Band bottom of a base-centred orthorhombic array of quantum dots with space group Cmcm

A particle in the infinite continuum has H = −∇²/(4π²) + V. The cell is spanned by perpendicular vectors of lengths 1, 1.25 and 1.5, with the extra translation (1/2, 1/2, 0). With centres in fractional coordinates, V = −0.3 in balls of radius 0.23 centred at (0, 0.45, 1/4) and (0, 0.55, 3/4); and V = 0 elsewhere. Bound its least energy E₀.

Bounds are rounded outwards (lower ones down, upper ones up), and each term in a sum's upper bound is rounded up. Percentage widths come from the printed numbers.

The balls fill f = 4×(4π/3)×0.23³/1.875 ≈ 0.1087254 of the cell. So ⟨V⟩ ≈ −0.032618, its variance is σ² ≈ 0.0087214, and −0.3 ≤ E₀ ≤ −0.03261. Wave vectors are listed in the reciprocal basis, so exp(2πi G·r) is periodic for integers G = (h, j, l) with h + j even, and |G|² = h² + 0.64j² + (4/9)l². The ground state is periodic, and every wave but the constant has kinetic energy t = |G|² ≥ 4/9. Temple's bound is ⟨V⟩ − σ²/(4/9 − 0.3 − ⟨V⟩) ≥ −0.0819. Capping all those t at 4/9 lowers H to 4/9 + V minus 4/9 times the projector on the constant. So E is a lower bound if 4/9 + V − E is positive, with harmonic mean at least 4/9. At E = −0.06818 that mean is 1/(0.1087254/(4/9 − 0.23182) + 0.8912746/(4/9 + 0.06818)) ≈ 0.444445.

The Fourier coefficients are V(G) = V f F S, where F = 3(sin x − x cos x)/x³ at x = 2π|G| × radius, and S is the mean of exp(−2πi G·r) over the centres. Let w sum |V(G)|² over a set of equivalent G, so that by Parseval the w total σ². Among the first shells, it vanishes for (0, 0, 1) and (0, 0, 3). Off the constant, H ≥ t − 0.3, so by the Schur complement any E below 13/90 with Σ w/(t − 0.3 − E) ≤ ⟨V⟩ − E is a lower bound. Try E = −0.03641, with F and w calculated from unrounded values:

G | count | t | x | F | S | w | w/(t − 0.26359) ≤
(1, 1, 0) | 4 | 1.64 | 1.85 | 0.697 | −0.951 | 0.0018691 | 0.001358
(0, 0, 2) | 2 | 16/9 | 1.93 | 0.675 | −1 | 0.00096866 | 0.000640
(1, 1, 1) | 8 | 469/225 | 2.09 | 0.627 | −0.309 | 0.0003197 | 0.000176
(0, 2, 0) | 2 | 2.56 | 2.31 | 0.558 | 0.809 | 0.0004335 | 0.000189
(0, 2, 1) | 4 | 676/225 | 2.50 | 0.498 | 0.588 | 0.0003645 | 0.000133
(1, 1, 2) | 8 | 769/225 | 2.67 | 0.446 | 0.951 | 0.0015312 | 0.000486
(2, 0, 0) | 2 | 4 | 2.89 | 0.379 | 1 | 0.0003052 | 0.000082

The remaining 0.00293, or 34% of σ², has t ≥ 976/225 and adds at most 0.000720. The total, 0.003784, is under ⟨V⟩ − E ≥ 0.003792, so E₀ ≥ −0.03641, which beats −0.06818.

In real space, cut out a ball of radius 0.38 around each dot, with a free (Neumann) wall, which can only lower the energy. These don't overlap, and H ≥ 0 between them. At E = −0.07007 the radial solution sin(qr)/r has q ≈ 3.013, no node, and u′/u ≈ −0.719 at r = 0.23. The outer solution, with decay rate 1.6632 and no slope at the wall, has the lower value −0.720 there. Joined, they make a positive u with Hu ≥ Eu, so E₀ ≥ −0.07007, which is no better than −0.03641.

Now keep all waves below t = Λ, and write [g] for a function's matrix in them. Schur's bound subtracts ([V²] − [V]²)/(Λ − 0.3 − E) from [V]. Capping the kinetic energy at Λ replaces [V] by [1/(Λ + V − E)]⁻¹ − Λ + E, since a positive g is at least [1/g]⁻¹. Either way, E is a lower bound if t plus that matrix has no eigenvalue below E.

waves | Λ | Ritz (upper) | Schur | capped | width/(⟨V⟩ − E₀) | time
1 | 4/9 | −0.032 | −0.073 | −0.069 | 1190% | 7 ms
17 | 2.56 | −0.0345 | −0.0373 | −0.0372 | 87% | 3 ms
43 | 5.64 | −0.03555 | −0.03612 | −0.03610 | 18% | 5 ms
157 | 11.4 | −0.03566 | −0.03588 | −0.03587 | 6.8% | 29 ms
399 | 21.9 | −0.035719 | −0.035786 | −0.035786 | 2.2% | 0.2 s
983 | 40.3 | −0.035727 | −0.035758 | −0.035758 | 1.0% | 2.0 s

So −0.035758 ≤ E₀ ≤ −0.035727. The table's percentages take ⟨V⟩ − E₀ as 0.003109. From 157 waves on, the width falls about as Λ^−1.5. The Ritz state has kinetic energy 0.0034, and 13% of its weight in the balls, which fill 11%.

Second-order perturbation theory has Σw/t ≈ 0.0011397 + 0.0005449 + 0.0001534 + 0.0001693 + 0.0001213 + 0.0004480 + 0.0000763, plus at most 0.000676. Its energy, in [−0.03595, −0.03527], isn't placed on either side of E₀ by these bounds.

At other strengths:

V scaled by | ⟨V⟩ | capped, one wave | E₀ from 399 waves
−1 | 0.03262 | 0.02001 | [0.029917, 0.029971]
0.25 | −0.00815 | −0.00957 | [−0.008341, −0.008336]
1 | −0.03262 | −0.06818 | [−0.035786, −0.035719]
4 | −0.13047 | −0.82578 | [−0.1965, −0.1949]